Conditions for an energy difference from 2-RDM bounds: 6 electrons in 6 orbitals of cyclopropenone with its C3–C4 bond stretched to 1.50 Å

Cyclopropenone (C₃H₂O, SMILES O=C1C=C1, with its heavy atoms numbered from the left), with its C3–C4 bond stretched from 1.35 to 1.50 Å. Bond lengths in Å: C2–C3, C2–C4 1.44; C4–H6 1.06. We keep 6 electrons in 6 delocalized RHF/6-31G orbitals, named by their main parts, and freeze the other 22. Filled in the mean field: 1 = σ(C2–C4) + σ(C4–H6), 2 = σ(C2–C4) − σ(C4–H6), 3 = π(C2–C3–C4). Empty: 4 = π*(C3–C4), 5 = σ*(C2–C4) − σ*(C4–H6), 6 = σ*(C2–C4) + σ*(C4–H6).

H = Σ h_pq E_pq + ½ Σ (pq|rs)(E_pq E_rs − δ_qr E_ps), where E_pq = a_p†a_q + b_p†b_q, and a and b annihilate up and down electrons. Our bounds are for this finite model, defined by these rounded integrals, with h_pq = h_qp, (pq|rs) = (qp|rs) = (rs|pq) and all others zero. Repulsion integrals under 8 were replaced by their mean field. All energies are in millihartree.
h11 = −3089, h22 = −2933, h33 = −2361, h44 = −2153, h55 = −2065, h66 = −1931, h12 = −72, h15 = 256, h16 = −13, h25 = −103, h26 = 274, h34 = 368, h56 = −64
(11|11) = 580, (11|22) = 527, (11|33) = 383, (11|44) = 407, (11|55) = 514, (11|66) = 522, (22|22) = 552, (22|33) = 375, (22|44) = 395, (22|55) = 493, (22|66) = 544, (33|33) = 413, (33|44) = 427, (33|55) = 354, (33|66) = 384, (44|44) = 483, (44|55) = 369, (44|66) = 408, (55|55) = 502, (55|66) = 502, (66|66) = 575
(12|12) = 145, (13|13) = 34, (14|14) = 41, (15|15) = 104, (16|16) = 48, (23|23) = 15, (24|24) = 13, (25|25) = 80, (26|26) = 113, (34|34) = 123, (35|35) = 15, (36|36) = 9, (45|45) = 24, (46|46) = 10, (56|56) = 133
(11|12) = 18, (11|15) = −82, (11|25) = 18, (11|26) = −57, (11|34) = −113, (11|56) = 13, (22|12) = −23, (22|15) = −26, (22|26) = −53, (22|34) = −94, (22|56) = −22, (33|12) = 39, (33|15) = −32, (33|16) = 13, (33|25) = 38, (33|26) = −45, (33|56) = 42, (44|12) = 8, (44|15) = −64, (44|25) = 22, (44|26) = −76, (44|56) = 13, (55|15) = −34, (55|26) = −11, (55|34) = −88, (66|12) = −11, (66|15) = −36, (66|26) = −69, (66|34) = −98, (66|56) = −13
(12|15) = 10, (12|16) = 16, (12|25) = 70, (12|26) = 13, (12|34) = 18, (12|56) = 125, (13|14) = −35, (13|35) = −13, (13|45) = 23, (14|35) = 19, (14|45) = −29, (15|16) = 10, (15|26) = 81, (15|34) = 47, (16|25) = 51, (16|56) = 36, (23|24) = −11, (23|46) = 8, (24|46) = −9, (25|26) = −9, (25|56) = 83, (26|34) = 40, (34|56) = 18, (35|45) = −17

Let Δ be the energy of the lowest triplet with 6 electrons less that of the lowest singlet with 6, which is a spin gap within these orbitals. The difference of two lower bounds only estimates Δ. A rigorous window takes each lower bound against the other state's upper bound, so its width is the sum of the two gaps. Which conditions narrow it? The variational 2-RDM (two-electron reduced density matrix) lower bound, or bootstrap, is a semidefinite program. Its unknowns are the one- and two-body moments (expectation values), and it minimizes ⟨H⟩ under conditions that the true state meets. The moments that it finds, the minimizer, need not be those of any state. They can be taken real, and averaged over spin rotations and the changes of orbitals' signs that leave H unchanged. For an open shell, averaging over rotations makes the program smaller but the bound weaker. We start with the sum rules ⟨N⟩ = 6, ⟨E_pq N⟩ = 6⟨E_pq⟩ and ⟨S²⟩ = 0 for the singlet, or ⟨N⟩ = 6, ⟨E_pq N⟩ = 6⟨E_pq⟩ and ⟨S²⟩ = 2 for the triplet, and with ⟨O†O⟩ ≥ 0 for every O that removes two electrons (the P condition), adds two (Q) or moves one (G). At each step we try further conditions, going on to larger ones, up to a limit, if none gains much. We shortlist them by their results, and from that list keep for both states the cheapest that narrows the window at least two thirds as much as the best. Where a cost differs between the states we give the larger.

For orbital 1, say, α1 = a1†a1, β1 = b1†b1, α1′ = 1 − α1, n1 = E11, m1 = 2 − n1, q1 = n1 − 1, S1 is its spin, and z1, s1 and d1 project on zero, single and double occupation. Numbers are computed in floating point unless they are called proved. Proved bounds are rounded outwards. Unproved energies and gains can be off by 1 in their last digit, as we round them so that they add up. Working uses the printed numbers, an expectation value given without working uses the unrounded moments, and a 0 may be a small number rounded.

The upper bounds come from trial states. Their main configurations are given as the number of electrons in each orbital, with their weights rounded down.
With 6 electrons, the lowest singlet eigenvector is at −10525.155, with 222000 95.2%, 220200 2.9%, 112011 0.49%, 121110 0.28%, 022020 0.27%, 202002 0.22%.
With 6 electrons, the lowest triplet eigenvector is at −10320.774, with 221100 97.8%, 111111 0.53%, 121110 0.38%, 021120 0.32%, 201102 0.23%, 201120 0.23%.
They put Δ at 204.381.

Step 1. P, Q and G leave gaps of 5.088 and 12.181. So the difference of the two lower bounds has an error of −7.093, and the window on Δ has width 17.269.

We look at the singlet. We show a few of the moments, rounded, in units of 10⁻⁴. We mostly pick ones that differ a lot from the trial state's, or that a test below depends on.
moment | meaning | trial state | minimizer
m1n4 | holes in orbital 1 times electrons in π*(C3–C4) | 60 | 182
m3n4 | holes in π(C2–C3–C4) times electrons in π*(C3–C4) | 1249 | 1353
n4n5 | electrons in π*(C3–C4) times electrons in orbital 5 | 43 | 158
n4n6 | electrons in π*(C3–C4) times electrons in orbital 6 | 23 | 108
S1·S5 | spin correlation of orbital 1 and orbital 5 | −19 | 3
E41² | a pair from orbital 1 to π*(C3–C4) | −431 | −945
E62² | a pair from orbital 2 to orbital 6 | −979 | −1261
Against the trial state, the minimizer changes the terms of H that move no electrons by +5.59. Among the others, it saves most on moving a pair from orbital 2 to orbital 6 (−3.19), then a pair from orbital 1 to π*(C3–C4) (−2.11), then two electrons from orbital 1 and π(C2–C3–C4) to π*(C3–C4) and orbital 5 (−1.57).
With K = n4 + n5 + n6 electrons excited, ⟨K(K − 1)⟩/⟨K⟩ would be 1 for double excitations alone. It is 1.05 in the trial state and 1.55 in the minimizer, whose excitations come in larger bunches.

To find the numbered tests, we scan thousands of simple inequalities at the minimizer, and pick a few that it breaks, favouring short ones with a large estimated gain.

(1) An odd number of electrons in orbital 1, π(C2–C3–C4) and π*(C3–C4) leaves a net spin. With Y = m1 + m3 − n4 − 1 and T = S1 + S3 + S4, Y + 2Tz is odd, so its square is at least 1, and averaging over rotations gives 3Y² + 4T² ≥ 3.
⟨Y²⟩ = ⟨1 − m1 − m3 + 3 n4 + 2 z1 + 2 z3 + 2 d4 + 2 m1m3 − 2 m1n4 − 2 m3n4⟩ = 10000 − 200 − 694 + 3(700) + 2(68) + 2(326) + 2(336) + 2(128) − 2(182) − 2(1353) = 9852
⟨T²⟩ = ⟨¾ s1 + ¾ s3 + ¾ s4 + 2 S1·S3 + 2 S1·S4 + 2 S3·S4⟩ = ¾(64) + ¾(42) + ¾(29) + 2(−37) + 2(2) + 2(−7) = 17.25
⟨3Y² + 4T² − 3⟩ = 3(9852) + 4(17.25) − 30000 = −375, which is impossible. The trial state gives 10.4.

We look at the triplet. The unit is now 10⁻³.
moment | meaning | trial state | minimizer
s3 | π(C2–C3–C4) singly occupied | 998 | 948
s4 | π*(C3–C4) singly occupied | 998 | 948
S2·S3 | spin correlation of orbital 2 and π(C2–C3–C4) | 0 | 7
S3·S6 | spin correlation of π(C2–C3–C4) and orbital 6 | 0 | 5
E51E62 | electrons from orbital 1 to orbital 5 and from orbital 2 to orbital 6 | −100 | −126
Against the trial state, the minimizer changes the terms of H that move no electrons by +14.21. Among the others, it saves most on moving two electrons from orbitals 1 and 2 to orbitals 5 and 6 (−5.93), then a pair from orbital 2 to orbital 6 (−5.61), then a pair from orbital 1 to orbital 5 (−4.18).

(2) The spin of π(C2–C3–C4) can couple to orbital 2 only while that holds one electron, and S2·S3 is −¾ in a singlet and ¼ in a triplet. So S2·S3 ≤ ¼ s2.
⟨¼ s2 − S2·S3⟩ = ¼(8) − 7 = −5, which is impossible. The trial state gives 1.7. Mixing in 5/6.7 ≈ 75% of the trial state would repair it, so alone it can close at most that much of the gap.

(3) W = S5·S6 − 3 S3·S6 vanishes unless orbital 6 has an unpaired electron. If only orbital 5 has one too, W ≥ −¾, and if only 3 has, W ≥ −¾. If both have, W is −½ in the quartet and ½ ± ½√13 in the doublets. So, rounding down, W ≥ −(11/8) s6.
⟨(11/8) s6 + S5·S6 − 3 S3·S6⟩ = (11/8)(7) + (−6) − 3(5) ≈ −11.4, which is impossible. The trial state gives 6.5.

Erdahl's T1 condition is ⟨O†O + OO†⟩ ≥ 0 for any sum O of products of three annihilators. The three-body terms cancel. T2 is like T1, but for products of a creator followed by two annihilators. Braces limit O to some orbitals. Three sets in braces give the orbitals for each of O's three factors. Doublet or quartet limits O to that spin. We can ask that a few orbitals have a positive reduced density matrix, with only the electron numbers and spins that the other orbitals can complete. Its higher moments are new unknowns, shared with any other condition on those orbitals.
A condition's cost is its number of Lagrange multipliers: one for an equation or inequality, and r(r + 1)/2 for each spin block with r rows, which makes 2034 for P, Q and G. Its gain is the rise in the bound when we add it and solve again.
To search for good orbitals for a type of condition, we estimate the gains of many choices for one state, solve with up to three of the most promising, and list the best for that state. Other candidates may just take the orbitals of a numbered test. In all we solve with 17 conditions, and list 9.
condition | cost | singlet's gain | triplet's gain | error | width
(1) alone | 1 | 0.379 | 0.000 | −7.472 | 16.890
(2) alone | 1 | 0.035 | 0.954 | −6.174 | 16.280
density matrix of {2,3} | 15 | 0.035 | 0.954 | −6.174 | 16.280
T1 on {1,3,4} | 37 | 0.824 | 0.057 | −7.860 | 16.388
density matrix of {1,2,3} | 105 | 0.209 | 4.516 | −2.786 | 12.544
(3) for every choice of orbitals | 120 | 0.042 | 1.097 | −6.038 | 16.130
doublet T2 on {3,4}†{1,6}{2,5} | 136 | 0.082 | 5.488 | −1.687 | 11.699
T2 on {3,4}†{1,6}{2,5} | 172 | 0.082 | 5.488 | −1.687 | 11.699
T1 on {1,3,4,5} | 220 | 1.119 | 2.311 | −5.901 | 13.839
We keep the density matrix of {1,2,3}, and the gaps become 4.879 and 7.665.

Step 2. The triplet has the larger gap. The unit is now 10⁻⁴.
moment | meaning | trial state | minimizer
q3 | excess electrons in π(C2–C3–C4) | 16 | 136
s3 | π(C2–C3–C4) singly occupied | 9977 | 9839
m2n5 | holes in orbital 2 times electrons in orbital 5 | 157 | 259
S2·S4 | spin correlation of orbital 2 and π*(C3–C4) | 1 | 46
E62² | a pair from orbital 2 to orbital 6 | −980 | −1264

The negative eigenvalues of the whole T1 matrix, over spin orbitals, add up to −1053 in those units, with most weight on products of the orbitals 256 (13%), 245 (10%), 145 (10%) and 136 (8%). Those of T2 add up to −4133, led by 1†25 (5%), 5†15 (4%), 1†15 (4%) and 5†45 (4%).

(4) The spin of π*(C3–C4) can couple to orbital 2 only while that holds one electron. So S2·S4 ≤ ¼ s2.
⟨¼ s2 − S2·S4⟩ = ¼(31) − 46 ≈ −38, which is impossible. The trial state gives 17.3. So alone it can close at most 38/55.3 ≈ 69% of the gap.

(5) An odd number of electrons in orbitals 2, 5 and 6 leaves a net spin. With Y = m2 − n5 − n6 + 1 and T = S2 + S5 + S6, Y + 2Tz is odd, so 3Y² + 4T² ≥ 3.
⟨Y²⟩ = ⟨1 + 3 m2 − n5 − n6 + 2 z2 + 2 d5 + 2 d6 − 2 m2n5 − 2 m2n6 + 2 n5n6⟩ = 10000 + 3(203) − 292 − 164 + 2(86) + 2(95) + 2(51) − 2(259) − 2(249) + 2(100) = 9801
⟨T²⟩ = ⟨¾ s2 + ¾ s5 + ¾ s6 + 2 S2·S5 + 2 S2·S6 + 2 S5·S6⟩ = ¾(31) + ¾(101) + ¾(61) + 2(16) + 2(−27) + 2(−41) ≈ 41
⟨3Y² + 4T² − 3⟩ = 3(9801) + 4(41) − 30000 = −433, which is impossible. The trial state gives 49.

T2′ extends T2 by letting each of its two squares add its own single annihilators, on any of the same orbitals, to O.
We solve with 24 conditions, and list 11.
condition | cost | singlet's gain | triplet's gain | error | width
(4) alone | 1 | 0.000 | 0.352 | −2.434 | 12.192
(4) for every choice of orbitals | 30 | 0.000 | 0.536 | −2.250 | 12.008
density matrix of {1,2,5} | 105 | 0.097 | 0.992 | −1.891 | 11.455
density matrix of {2,5,6} | 105 | 0.581 | 0.756 | −2.611 | 11.207
T2′ on {2,6}†{4}{2,6} | 115 | 0.002 | 0.624 | −2.164 | 11.918
doublet T2 on {5,6}†{3,4}{1,5,6} | 300 | 0.006 | 1.102 | −1.690 | 11.436
T2′ on {1,3,4,5}†{4}{1,3} | 336 | 0.536 | 0.206 | −3.116 | 11.802
T2 on {3,4}†{1,5}{1,2,5,6} | 355 | 1.154 | 3.584 | −0.356 | 7.806
T2 on {2,5,6}†{2,6}{3,4} | 378 | 0.024 | 0.818 | −1.992 | 11.702
density matrix of {1,2,5,6} | 860 | 1.982 | 3.675 | −1.093 | 6.887
T1 on {1,2,4,5,6} | 875 | 1.930 | 3.532 | −1.184 | 7.082
We keep T2 on {3,4}†{1,5}{1,2,5,6}, and the gaps become 3.725 and 4.081.

Step 3. The triplet has the larger gap.
moment | meaning | trial state | minimizer
q4 | excess electrons in π*(C3–C4) | −16 | −114
s4 | π*(C3–C4) singly occupied | 9977 | 9875
m1m2 | holes in orbital 1 times holes in orbital 2 | 56 | 196
m2n6 | holes in orbital 2 times electrons in orbital 6 | 166 | 268
E62² | a pair from orbital 2 to orbital 6 | −980 | −1176

(6) This tests the amplitude for moving two electrons from orbitals 1 and 5 to orbitals 2 and 6 with the T2′ operators u = a1†a2a6, v = α2′a5 and w = α6a5, writing (u,v) for ⟨u†v + vu†⟩.
(u,u) = ⟨α1′α2α6 + α1α2′α6′⟩ = ⟨½ m2 − ¼ m1m2 + ¼ m1n6 − ¼ m2n6 − ⅓ S1·S2 − ⅓ S1·S6 + ⅓ S2·S6⟩ = ½(190) − ¼(196) + ¼(131) − ¼(268) − ⅓(−7) − ⅓(19) + ⅓(−9) = 4.75
(v,v) = ⟨α2′α5 + α2′α5′⟩ = ⟨½ m2⟩ = ½(190) = 95
(w,w) = ⟨α5α6 + α5′α6⟩ = ⟨½ n6⟩ = ½(159) = 79.5
(u,v) = ⟨a2†a6†a5a1⟩ = ⟨⅙ E21E65 − ⅙ E61E25⟩ = ⅙(−75) − ⅙(41) ≈ −19.3
(u,w) = ⟨−a2†a6†a5a1⟩ = ⟨−⅙ E21E65 + ⅙ E61E25⟩ = −⅙(−75) + ⅙(41) ≈ 19.3
(v,w) = ⟨α2′α6⟩ = ⟨¼ m2n6 − ⅓ S2·S6⟩ = ¼(268) − ⅓(−9) = 70
For O = 3u + 2v − 2w, (O,O) = 9(4.75) + 4(95) + 4(79.5) + 12(−19.3) − 12(19.3) − 8(70) ≈ −282, which is impossible. The trial state gives 152.

We solve with 14 conditions, and list 7.
condition | cost | singlet's gain | triplet's gain | error | width
density matrix of {1,2,5} | 105 | 0.173 | 0.933 | +0.404 | 6.700
quartet T2 on {1,2,6}†{1,5,6}{2,5,6} | 171 | 0.402 | 0.105 | −0.653 | 7.299
T1 on {1,2,5,6} | 220 | 0.543 | 0.926 | +0.027 | 6.337
doublet T2 on {1,2}†{5,6}{1,2,6} | 253 | 0.265 | 0.602 | −0.019 | 6.939
T2′ on {1,2,6}†{2,5}{5,6} | 480 | 0.229 | 0.597 | +0.012 | 6.980
quartet T2 on {1,3,4,5}†{1,4,5,6}{2,4,5,6} | 820 | 1.295 | 0.062 | −1.589 | 6.449
density matrix of {1,2,5,6} | 860 | 1.533 | 2.474 | +0.585 | 3.799
We keep the density matrix of {1,2,5,6}, and the gaps become 2.192 and 1.607. The window is narrower, but the two errors cancel less well than before.

Step 4. The singlet has the larger gap.
moment | meaning | trial state | minimizer
d4 | π*(C3–C4) doubly occupied | 307 | 323
m1m3 | holes in orbital 1 times holes in π(C2–C3–C4) | 40 | 109
m2m3 | holes in orbital 2 times holes in π(C2–C3–C4) | 25 | 114
m2n4 | holes in orbital 2 times electrons in π*(C3–C4) | 26 | 117
E41² | a pair from orbital 1 to π*(C3–C4) | −431 | −748
⟨K(K − 1)⟩/⟨K⟩ is 1.40, against 1.05 in the trial state.

(7) This tests the amplitude for moving a pair from orbital 1 to π(C2–C3–C4) with the T2 operators u = a1†a3a4, v = b3†b1a4 and w = b5†a4b4.
(u,u) = ⟨α1′α3α4 + α1α3′α4′⟩ = ⟨½ m3 − ¼ m1m3 + ¼ m1n4 − ¼ m3n4 − ⅓ S1·S3 − ⅓ S1·S4 + ⅓ S3·S4⟩ = 10
(v,v) = ⟨β1β3′α4 + β1′β3α4′⟩ = ⟨½ m1 − ¼ m1m3 − ¼ m1n4 + ¼ m3n4 − ⅓ S1·S3 − ⅓ S1·S4 + ⅓ S3·S4⟩ = 346
(w,w) = ⟨α4β4β5′ + α4′β4′β5⟩ = ⟨½ n5 + d4 − ½ n4n5⟩ = 359
(u,v) = ⟨a3†b3†b1a1⟩ = ⟨½ E31²⟩ = 72
(u,w) = ⟨−a3†b5†b4a1⟩ = ⟨−⅓ E31E54 − ⅙ E51E34⟩ = 49
(v,w) = ⟨−b1†b5†b4b3⟩ = ⟨−⅙ E13E54 + ⅙ E53E14⟩ = 7
For O = 6u − v − w, (O,O) = 36(10) + 346 + 359 − 12(72) − 12(49) + 2(7) = −373, which is impossible. The trial state gives 195.

(8) W = S4·S5 − 3 S1·S4 vanishes unless π*(C3–C4) has an unpaired electron. If only orbital 5 has one too, W ≥ −¾, and if only 1 has, W ≥ −¾. If both have, W is −½ in the quartet and ½ ± ½√13 in the doublets. So, rounding down, W ≥ −(11/8) s4.
⟨(11/8) s4 + S4·S5 − 3 S1·S4⟩ = (11/8)(31) + (−21) − 3(11) ≈ −11.4, which is impossible. The trial state gives 22.8. So alone it can close at most 11.4/34.2 ≈ 33% of the gap.

We solve with 16 conditions, and list 8.
condition | cost | singlet's gain | triplet's gain | error | width
(8) alone | 1 | 0.014 | 0.000 | +0.571 | 3.785
(7) with any coefficients | 6 | 0.424 | 0.000 | +0.161 | 3.375
quartet T2 on {1,3,4,5}†{1,4}{3,4} | 78 | 0.491 | 0.000 | +0.094 | 3.308
(8) for every choice of orbitals | 120 | 0.014 | 0.000 | +0.571 | 3.785
density matrix of {1,3,4,5} | 860 | 1.517 | 0.579 | −0.353 | 1.703
T1 on {1,2,3,4,5} | 875 | 0.954 | 0.088 | −0.281 | 2.757
T1 on {1,2,4,5,6} | 875 | 0.335 | 0.144 | +0.394 | 3.320
T2′ on {3,4}†{1,3,4,5}{1,3,4,5} | 898 | 0.944 | 0.017 | −0.342 | 2.838
We keep the density matrix of {1,3,4,5}, and the gaps become 0.675 and 1.028.

For comparison, P, Q and G would leave 0.851 and 0.930 with all of T1 at a cost of 2695, or 0.078 and 0.599 with all of T2′ at a cost of 30201.

For the member of the multiplet with Sz = S, which S₊ annihilates, instead of the average over rotations, P, Q and G alone would cost 5772 and leave an energy gap of 0.830 for the triplet.

For the conditions that we kept, the Lagrange multipliers write H as a constant plus terms with nonnegative expectation values (a sum-of-squares certificate, too long to print). Rounding them and the trial states, checking in exact arithmetic and rounding the result outwards proves −10525.830 ≤ E(singlet) ≤ −10525.154 and −10321.803 ≤ E(triplet) ≤ −10320.774.
So 203.351 ≤ Δ ≤ 205.056.